Relaxation rate of a kinetically constrained three-state chain

In equilibrium the sites of an infinite chain independently hold 0, 1 or 2, with probabilities 1/4, 1/2 and 1/4. Site i is redrawn at rate 1 in the surroundings 0·1, 1·1, 2·1, 2·2 and at rate 2 in the surroundings 2·0 (the dot is site i), and is frozen otherwise. Bound the generator's gap Δ.

All bounds are rounded outwards (lower ones down, upper ones up). The percentage width comes from the printed bounds.

Minus the generator is H = Σhᵢ, where hᵢ = g(1 − average over site i), and the rate g depends on the context, which is written with a dot for that site. A site with 1 on its right is always mobile, so that string can spread to free any site, and only constants are invariant.

On 2 free sites (in parentheses) between fixed ones, the slowest blocks of H are
2(00,01,02,10,11,12,20,21,22)0: [[6,0,0,−4,0,0,−2,0,0], [0,3,0,0,−2,0,0,−1,0], [0,0,3,0,0,−2,0,0,−1], [−2,0,0,4,0,0,−2,0,0], [0,−1,0,0,2,0,0,−1,0], [0,0,−1,0,0,2,0,0,−1], [−2,0,0,−4,0,0,12,−4,−2], [0,−1,0,0,−2,0,−2,7,−2], [0,0,−1,0,0,−2,−2,−4,9]]/4, characteristic polynomial x(x − 1)²(x − 2)(2x² − 6x + 1)(8x³ − 40x² + 43x − 8), eigenvalues 0, (3 − √7)/2, 0.235, 1 (×2), 1.19, …
2(00,01,02,10,11,12,20,21,22)2: [[6,0,0,−4,0,0,−2,0,0], [0,3,0,0,−2,0,0,−1,0], [0,0,3,0,0,−2,0,0,−1], [−2,0,0,4,0,0,−2,0,0], [0,−1,0,0,2,0,0,−1,0], [0,0,−1,0,0,2,0,0,−1], [−2,0,0,−4,0,0,9,−2,−1], [0,−1,0,0,−2,0,−1,5,−1], [0,0,−1,0,0,−2,−1,−2,6]]/4, characteristic polynomial x(x − 1)²(x − 2)(4x² − 8x + 1)(16x³ − 64x² + 59x − 8), eigenvalues 0, (2 − √3)/2, 0.163, 1 (×2), 1.13, …

Upper bounds. A test function Σₓe^(ikx)uₓ gives Δ ≤ f/S, its Dirichlet form over its variance, per site. Below, [w] is 1 where the string w occurs and 0 elsewhere. For u = [12] at k = π, f sums probability × rate × |change|² over one direction of each move that contributes: 1(2→0)1 1/16 × 1/4 × 1; 1(2→1)1 1/16 × 1/2 × 1; 2(1→0)2 1/32 × 1/4 × 1; 2(2→1)2 1/64 × 1/2 × 1. S is the Fourier sum of the covariances at all distances. The best few distinct bounds from each length of string, with k the best multiple of π/2 or π/3 for each u:
u | mean | covariance at distance 0, 1, … | k | S | f | Δ ≤
[0] | 1/4 | 3/16 | 0 | 3/16 | 33/256 | 11/16
[02] | 1/16 | 15/256, −1/256 | π | 17/256 | 9/256 | 9/17
[12] | 1/8 | 7/64, −1/64 | π | 9/64 | 1/16 | 4/9
[000] | 1/64 | 63/4096, 15/4096, 3/4096 | 0 | 99/4096 | 3/256 | 16/33
[100] | 1/32 | 31/1024, −1/1024, −1/1024 | π/2 | 33/1024 | 5/256 | 20/33
Optimizing u on 1, 2, 3, 4, 5 sites (2, 6, 18, 54, 162 parameters, 0.1 s) gives Δ ≤ 11/16, 0.243, 0.164, 0.153, 0.133 at k = 0, π, π, π, 0.

Lower bounds. Let εₘ be the least nonzero level of m consecutive terms with the worst fixed boundary. Terms more than 1 apart commute, so their products are ≥ 0, and ‖h‖ ≤ 2. Squaring the block and adding its translates, as Knabe did, then gives Δ ≥ (mεₘ − 2)/(m − 1), which no length below makes positive. More flexibly, a semidefinite program makes Σᵢⱼhᵢhⱼ/(m − |i − j|) − γΣhᵢ/m + Y⊗1 − 1⊗Y ≥ 0 on the block, where Y acts on the excited states of m − 1 terms, within each class of strings that they connect. Over all translates Y cancels and only distant products are missing, so H² ≥ γH and Δ ≥ γ.
m | largest matrix | εₘ ≥ | that boundary | unknowns in Y | γ | seconds
2 | 9 | 0.1339 | 2…2 | 15 | fails (≈ −0.80) | 0.02
3 | 27 | 0.0292 | 0…2 | 220 | fails (≈ −0.051) | 0.08
4 | 81 | 0.0299 | 0…2 | 2767 | 0.0191 | 6
5 | 243 | 0.0259 | 2…2 | – | not run | 0.2

What mattered at m = 4. Each version of that inequality is limited by a worst block state (uncertified), whose products at distance 0, 1, … add up to about the best γ, in units of its energy. With Y = 0 it has 13, 43, 40, 4% of its energy on successive terms (averaged over degenerate states), whereas Y forces equal shares.
version | % of its energy in the leading contexts | products by distance | γ
Y = 0 | 2·0: 78, 1·1: 7, 0·1: 7, 2·1: 5, the rest: 3 | 1.780, −2.337, 0.077, 0.002 | none
no products beyond distance 1 | 2·0: 74, 2·2: 15, 1·1: 6, 0·1: 3, the rest: 2 | 1.737, −1.979 | none
full | 2·0: 80, 2·2: 10, 1·1: 6, 0·1: 4, the rest: <1 | 1.7976, −1.9690, 0.1831, 0.0075 | 0.0191

So 0.0191 ≤ Δ ≤ 0.133, a width of 86% of the upper bound.